An electron and a repulsive charge in a hard sphere with a field gradient

In atomic units and without spin, H = ½p² + 1/r − 10(2z² − x² − y²) in the continuum ball r < 1, with ψ = 0 at its wall. Enclose E, the lowest level with L_z = 2 and even parity in z. Levels are counted within that sector.

Bounds are rounded outwards (lower ones and floors down, upper ones up). Gaps come from the printed numbers.

Split off U = −10(2z² − x² − y²), which is at least −20 in the ball. The rest separates, and local energies bound its first levels:
level | orbital | at least | with U = −20
1 | 3d | 18.23 | −1.77
2 | 5g | 34.91 | 14.91
3 | 4d | 43.38 | 23.38
4 | 7i | 56.60 | 36.60

Try f = r²(1 − r)Y(2, 2), where Y(ℓ, m) are normalized spherical harmonics with Condon–Shortley signs.
  (2z² − x² − y²)Y(2, 2) = r²[−(4/7)Y(2, 2) + (2√3/7)Y(4, 2)], and ⟨r²⟩ = 28/55.
With ⟨½p²⟩ = 18 and ⟨1/r⟩ = 3/2, E ≤ 18 + 1.5 + 32/11 ≤ 22.41, and the variance is 149.0. Temple's bound E ≥ ⟨H⟩ − variance/(ρ − ⟨H⟩) needs a floor ρ under level 2 but above ⟨H⟩, and 14.91 is too low.

To raise it, replace U by sU − 20(1 − s), so that every level rises with s. A floor ρ for one level then stays valid at larger s. There, each negative root of (H − ρ)v = μ(H − ρ)²v in a basis gives a floor ρ + 1/μ for one of the levels below (Lehmann). With 56 polynomials, and each s chosen beforehand from their Ritz values:
s | floor used | new floors, from level 1 | seconds, given the matrices
0.55 | 36.60 for level 4 | 10.50, 25.18, 35.59 | 0.003
1 | 35.59 for level 3 | 20.33, 33.42 | 0.002
With ρ = 33.42 as the floor for level 2, the single function f gives about 22.409 − 149.0/11.01, so E ≥ 8. Four orthogonal functions, each normalized, do better:
function | row of H | row of H² | coefficient
r²(1 − r)Y(2, 2) | 22.4091, 7.2046, −2.6819, 0 | 651.183, 925.504, −180.456, −75.685 | 50
r²(1 − r)(r − 7/10)Y(2, 2) | 7.2046, 52.6026, −1.6638, −2.0565 | 925.504, 4487.927, −220.447, −380.598 | −11
r⁴(1 − r)Y(4, 2) | −2.6819, −1.6638, 38.9939, 16.9967 | −180.456, −220.447, 2392.933, 4311.683 | 4
r⁴(1 − r)(r − 11/14)Y(4, 2) | 0, −2.0565, 16.9967, 89.9192 | −75.685, −380.598, 4311.683, 16428.450 | −1
That mixture has ⟨H⟩ ≈ 54068.864/2638 ≈ 20.4962, ⟨H²⟩ ≈ 1119576.461/2638 ≈ 424.404 and variance 4.31, so 20.16 ≤ E ≤ 20.50.

Lehmann's lower bound is Temple's for the best mixture. Here it and Ritz's upper bound use polynomials in r, x, y and z that vanish at the wall, and Δ ≈ 13.1 is the distance to level 2.
degree | functions | Lehmann from 33.42 | Ritz | gap/Δ | seconds, given the matrices
3 | 1 | 8 | 23 | 1.1 | 0.003
4 | 2 | 20.15 | 20.78 | 0.048 | 0.003
5 | 4 | 20.17 | 20.48 | 0.024 | 0.003
6 | 6 | 20.328 | 20.343 | 0.0011 | 0.003
7 | 9 | 20.3283 | 20.3342 | 4.5e-4 | 0.003
9 | 16 | 20.32995 | 20.33007 | 9.2e-6 | 0.003
11 | 25 | 20.3300149 | 20.3300178 | 2.2e-7 | 0.003
The first floor, 14.91, is below E itself.

The best function has ⟨2z² − x² − y²⟩ ≈ −0.156 (f has −0.291), and its largest weights are 0.9695 on Y(2, 2), 0.0301 on Y(4, 2), 3.5e-4 on Y(6, 2) and 1.8e-6 on Y(8, 2) (uncertified).

Scaling the applied field:
factor | steps in s | level 2's floor before | after | lower | upper
0.1 | 1 | 32.91 | 34.80 | 18.4850 | 18.4851
0.3 | 1 | 28.91 | 34.54 | 18.9616 | 18.9617
0.7 | 2 | 20.91 | 33.94 | 19.8075 | 19.8076
1 | 2 | 14.91 | 33.42 | 20.3300 | 20.3301
1.3 | 3 | 8.91 | 32.87 | 20.7336 | 20.7337